Effective mass along ∇z from the ground state's density, in a hexagonal lattice with space group P6/mmm

In the infinite continuum, H = −∇² + (∇²√ρ)/√ρ has ground state √ρ, where

ρ = 1 − 0.3 C₁ + 0.4 C₂
C₁ = cos z
C₂ = [cos x + cos y + cos(x − y)] cos z

The coordinates are the phases of the reciprocal basis vectors, in which ∇² = ∂x² + ∂x∂y + ∂y² + 0.5∂z². For small k along ∇z the lowest band is φ|k|². Bound φ = m/m*, which is also a mean-field condensate's superfluid fraction at this density.

Bounds are rounded outwards (lower ones down, upper ones up). Percentages come from the printed numbers.

For periodic u, the state √ρ exp(iκ(z + u)) has energy κ²J, where J = ⟨ρ|∇(z + u)|²⟩ is a mean over the cell. The best u is exact to order κ², so φ = min J/0.5. Subdividing the cell proves 0.09 ≤ ρ ≤ 1.91, so φ ≥ 0.09. By Cauchy–Schwarz, any conserved current also gives a lower bound. A uniform one gives φ ≥ 1/⟨1/ρ⟩ ≥ 0.76, and straight streamlines (Leggett) the mean of each line's harmonic mean, φ ≥ 0.80. At fixed z, ρ averages to 1 − 0.3 cos z, so the best u(z) gives the harmonic mean of that, φ ≤ 0.954.

Any u has a residual r = ∇·ρ∇(z + u), and correcting it would lower J by exactly ⟨r (−∇·ρ∇)⁻¹ r⟩. Replacing ρ there by its extremes puts the minimum between J − R/0.09 and J − R/1.91, where R = ⟨r (−∇²)⁻¹ r⟩. These six waves are needed, with −∇²f = tf:

wave | t | mean square
f₁ = sin z | 0.5 | 1/2
f₂ = [cos x + cos y + cos(x − y)] sin z | 1.5 | 3/4
f₃ = sin 2z | 2 | 1/2
f₄ = [cos x + cos y + cos(x − y)] sin 2z | 3 | 3/4
f₅ = [cos(2x − y) + cos(x − 2y) + cos(x + y)] sin 2z | 5 | 3/4
f₆ = [cos 2x + cos 2y + cos(2x − 2y)] sin 2z | 6 | 3/4

∇z·∇C₁ = −0.5 f₁ and ∇z·∇C₂ = −0.5 f₂. So u = 0 has r = 0.15 f₁ − 0.2 f₂ and R = 0.15²×(1/2)/0.5 + 0.2²×(3/4)/1.5 ≈ 0.04250, giving 0.055 ≤ φ ≤ 0.956, which gains nothing from below. Next vary u in f₁ and f₂.

−∇·(C₁∇f₁) = (1/2) f₃
−∇·(C₂∇f₁) = (1/2) f₄
−∇·(C₁∇f₂) = f₄
−∇·(C₂∇f₂) = (3/4) f₃ + (3/4) f₄ + (5/4) f₅ + (3/4) f₆

With coefficients c₁ and c₂, J = 0.5 − 0.15 c₁ + 0.3 c₂ + 0.25 c₁² + 1.125 c₂². Near its minimum, u = 0.3 f₁ − 0.13 f₂ has J ≈ 0.4575 and
r = −0.005 f₂ + 0.084 f₃ − 0.06 f₄ + 0.065 f₅ + 0.039 f₆.
Then R ≈ 0.00350 (its largest parts being 50% from f₃, 26% from f₄ and 18% from f₅), so 0.837 ≤ φ ≤ 0.912. The best u has the symmetry of ∇z·∇ρ, and all such waves up to a cutoff give:

symmetrized waves in u | J/0.5 ≤ | φ ≥ | φ ≤ | width/(1 − φ) | time
2 with t ≤ 1.5 | 0.916 | 0.835 | 0.912 | 81% | 1 ms
5 with t ≤ 3.5 | 0.910 | 0.880 | 0.908 | 30% | 0.8 ms
12 with t ≤ 7.5 | 0.9059 | 0.9024 | 0.9058 | 3.6% | 0.9 ms
27 with t ≤ 14 | 0.90544 | 0.90490 | 0.90541 | 0.54% | 1 ms
61 with t ≤ 27 | 0.905349 | 0.905296 | 0.905347 | 0.054% | 1 ms
137 with t ≤ 49.5 | 0.9053395 | 0.9053366 | 0.9053393 | 0.0029% | 3 ms

So 1.1045582 ≤ m*/m ≤ 1.1045616. Second order in ρ − 1 gives 1 − 0.04250/0.5, which is provably too high, by about 10% of 1 − φ. Along ∇x, φ lies in [0.9547, 0.9548], so that direction is lighter.

Changing the modulation gives:

ρ | second order | certified φ
1 − 0.15 C₁ + 0.2 C₂ | 0.9788 | [0.9782, 0.9783]
1 − 0.3 C₁ | 0.9550 | [0.9539, 0.9540]